Building a superpotential for the smeared Cornell potential for bottomonium, one function at a time

In the continuum in three dimensions, H = −0.2∇² + V(r), in GeV and GeV⁻¹, for two quarks of mass 5, with V(r) = −0.6 erf(0.5r)/r + 0.18r. Bound the lowest level E with ℓ = 0 and with ℓ = 1 by factorizing H. Errors are relative to the kinetic energy.

Bounds are rounded outwards (lower ones down, upper ones up). Errors come from the printed numbers, unless stated otherwise.

For ℓ = 0 and any φ(r), let A = d/dr − 1/r + φ. On reduced radial functions H = 0.2A†A + L, where L = V + 0.2(φ′ + 2φ/r − φ²), so E ≥ inf L (Barta), as A†A ≥ 0. If the solution of Au = 0 has a finite norm and energy, it gives the upper bound ⟨L⟩. Maximizing inf L is a convex problem. Of 32 candidate terms, each step adds the one that does best and can be rounded and proved in interval arithmetic, with near ties going to the shorter formula. A few of the others, picked by rank, are compared with it, using unrounded and uncertified optima. The tables give each step's bounds, L at a few radii, and the time to round and prove the lower bound. Errors are measured from the middle of the node count's interval.

1. Alone, r e^(−0.2r) leaves an error of 5.1%. Using r/√(4 + r²) instead would make it 2.4 times as large, and using √r instead would make it 4.0 times as large. With φ = 0.81r e^(−0.2r), L = 0.18r − 0.6 erf(0.5r)/r + 0.486e^(−0.2r) − 0.0324r e^(−0.2r) − 0.13122r²e^(−0.4r) ≥ 0.1474, tightest at r ≈ 0 and 1.5.
2. Adding r/√(4 + r²) removes 72% of the error. That gain would be 72% as large with r e^(−0.25r²), under 1% with e^(−r) and under 1% with a constant. With φ = 1.7r e^(−0.2r) − 1.608r/√(4 + r²), L = 0.18r − 0.6 erf(0.5r)/r + 1.02e^(−0.2r) − 0.068r e^(−0.2r) − 0.9648/√(4 + r²) − 0.578r²e^(−0.4r) + 1.09344r²e^(−0.2r)/√(4 + r²) − 0.5171328r²/(4 + r²) + 0.3216r²/(4 + r²)^(3/2) ≥ 0.1538, tightest at r ≈ 1.0 and 2.3.
3. Adding r/√(25 + r²) removes 47% of the error. That gain would be 95% as large with r e^(−0.25r²), under 1% with e^(−r) and under 1% with a constant. With φ = 1.1r e^(−0.2r) − 0.77r/√(4 + r²) + 0.557r/√(25 + r²), φ′ = 0.22(5 − r)e^(−0.2r) − 3.08/(4 + r²)^(3/2) + 13.925/(25 + r²)^(3/2) and L ≥ 0.155, tightest at r ≈ 0.74 and 2.1.
4. Adding r e^(−r) removes 82% of the error. That gain would be 98% as large with r e^(−0.04r²). With φ = 0.15r e^(−0.2r) + 0.07r/√(4 + r²) + 2.2754r/√(25 + r²) + 0.1843r e^(−r), φ′ = 0.03(5 − r)e^(−0.2r) + 0.28/(4 + r²)^(3/2) + 56.885/(25 + r²)^(3/2) + 0.1843(1 − r)e^(−r) and L ≥ 0.15609, tightest at r ≈ 0, 1.2 and 2.5.
5. Adding r/(4 + r²) removes 87% of the error. That gain would be 93% as large with r e^(−0.25r²). With φ = −0.2r e^(−0.2r) + 0.85r/√(4 + r²) + 2.367r/√(25 + r²) + 0.2643r e^(−r) − 0.55023r/(4 + r²), φ′ = 0.04(r − 5)e^(−0.2r) + 3.4/(4 + r²)^(3/2) + 59.175/(25 + r²)^(3/2) + 0.2643(1 − r)e^(−r) + 0.55023(2 + r)(r − 2)/(4 + r²)² and L ≥ 0.156298, tightest at r ≈ 0.68, 1.5 and 2.8.

A validated node count gives 0.156328179 < E < 0.156328180, with a kinetic energy near 0.175.
step | lower | error | upper | error | L(0.2) | L(0.8) | L(1.4) | L(2.2) | L(4) | time
1 | 0.1474 | 5.1% | u ∉ L² | – | 0.1545 | 0.1538 | 0.1476 | 0.1596 | 0.3070 | 30 ms
2 | 0.1538 | 1.4% | u ∉ L² | – | 0.1816 | 0.1551 | 0.1549 | 0.1541 | 0.2255 | 50 ms
3 | 0.155 | 0.76% | u ∉ L² | – | 0.1570 | 0.1550 | 0.1558 | 0.1552 | 0.2223 | 90 ms
4 | 0.15609 | 0.14% | 0.1563296 | 0.00081% | 0.15702 | 0.15634 | 0.15614 | 0.15619 | 0.1675 | 0.2 s
5 | 0.156298 | 0.017% | 0.15632829 | 0.000063% | 0.156497 | 0.156303 | 0.156301 | 0.156336 | 0.15912 | 0.2 s

Refitting without one term multiplies the final unrounded error by 4.0 (r e^(−0.2r)), 8.3 (r/√(4 + r²)), 56 (r/√(25 + r²)), 24 (r e^(−r)) and 7.8 (r/(4 + r²)). At step 5 the dual optimum (uncertified), the lowest-energy distribution that these terms can't rule out, puts probabilities 0.27, 0.59 and 0.14 at r ≈ 0.642, 1.54 and 2.79. Its ⟨r⟩ ≈ 1.47 and ⟨V⟩ ≈ −0.0183 compare with the true 1.47 and −0.0182.

For ℓ = 1, L = V + 0.2(φ′ + 4φ/r − φ²).

1. Alone, r e^(−0.2r) leaves an error of 7.0%. Using √r instead would make it 1.6 times as large, and using r/√(4 + r²) instead would make it 1.7 times as large. With φ = 0.8r e^(−0.2r), L = 0.18r − 0.6 erf(0.5r)/r + 0.8e^(−0.2r) − 0.032r e^(−0.2r) − 0.128r²e^(−0.4r) ≥ 0.368, tightest at r ≈ 2.2.
2. Adding r/√(4 + r²) removes 76% of the error. That gain would be 99.9% as large with r e^(−0.25r²). With φ = 1.8r e^(−0.2r) − 1.919r/√(4 + r²), L = 0.18r − 0.6 erf(0.5r)/r + 1.8e^(−0.2r) − 0.072r e^(−0.2r) − 1.919/√(4 + r²) − 0.648r²e^(−0.4r) + 1.38168r²e^(−0.2r)/√(4 + r²) − 0.7365122r²/(4 + r²) + 0.3838r²/(4 + r²)^(3/2) ≥ 0.3814, tightest at r ≈ 1.2 and 2.6.
3. Adding r/√(25 + r²) removes 29% of the error. That gain would be about as large with r e^(−0.04r²). With φ = 0.9r e^(−0.2r) − 0.7r/√(4 + r²) + 0.936r/√(25 + r²), φ′ = 0.18(5 − r)e^(−0.2r) − 2.8/(4 + r²)^(3/2) + 23.4/(25 + r²)^(3/2) and L ≥ 0.3826, tightest at r ≈ 0.85 and 2.6.

A validated node count gives 0.385591 < E < 0.385592, with a kinetic energy near 0.251.
step | lower | error | upper | error | L(0.6) | L(1.4) | L(2.1) | L(2.9) | L(4) | time
1 | 0.368 | 7.0% | u ∉ L² | – | 0.436 | 0.389 | 0.369 | 0.382 | 0.459 | 20 ms
2 | 0.3814 | 1.7% | u ∉ L² | – | 0.4006 | 0.3821 | 0.3832 | 0.3828 | 0.4283 | 50 ms
3 | 0.3826 | 1.2% | 0.38583 | 0.095% | 0.3838 | 0.3844 | 0.3838 | 0.3839 | 0.4168 | 80 ms

At step 3 the dual optimum (uncertified), the lowest-energy distribution that these terms can't rule out, puts probabilities 0.242 and 0.758 at r ≈ 0.875 and 2.51. Its ⟨r⟩ ≈ 2.11 and ⟨V⟩ ≈ 0.136 compare with the true 2.12 and 0.135.

These factorizations alone put the excitation energy between 0.2262 and 0.2296.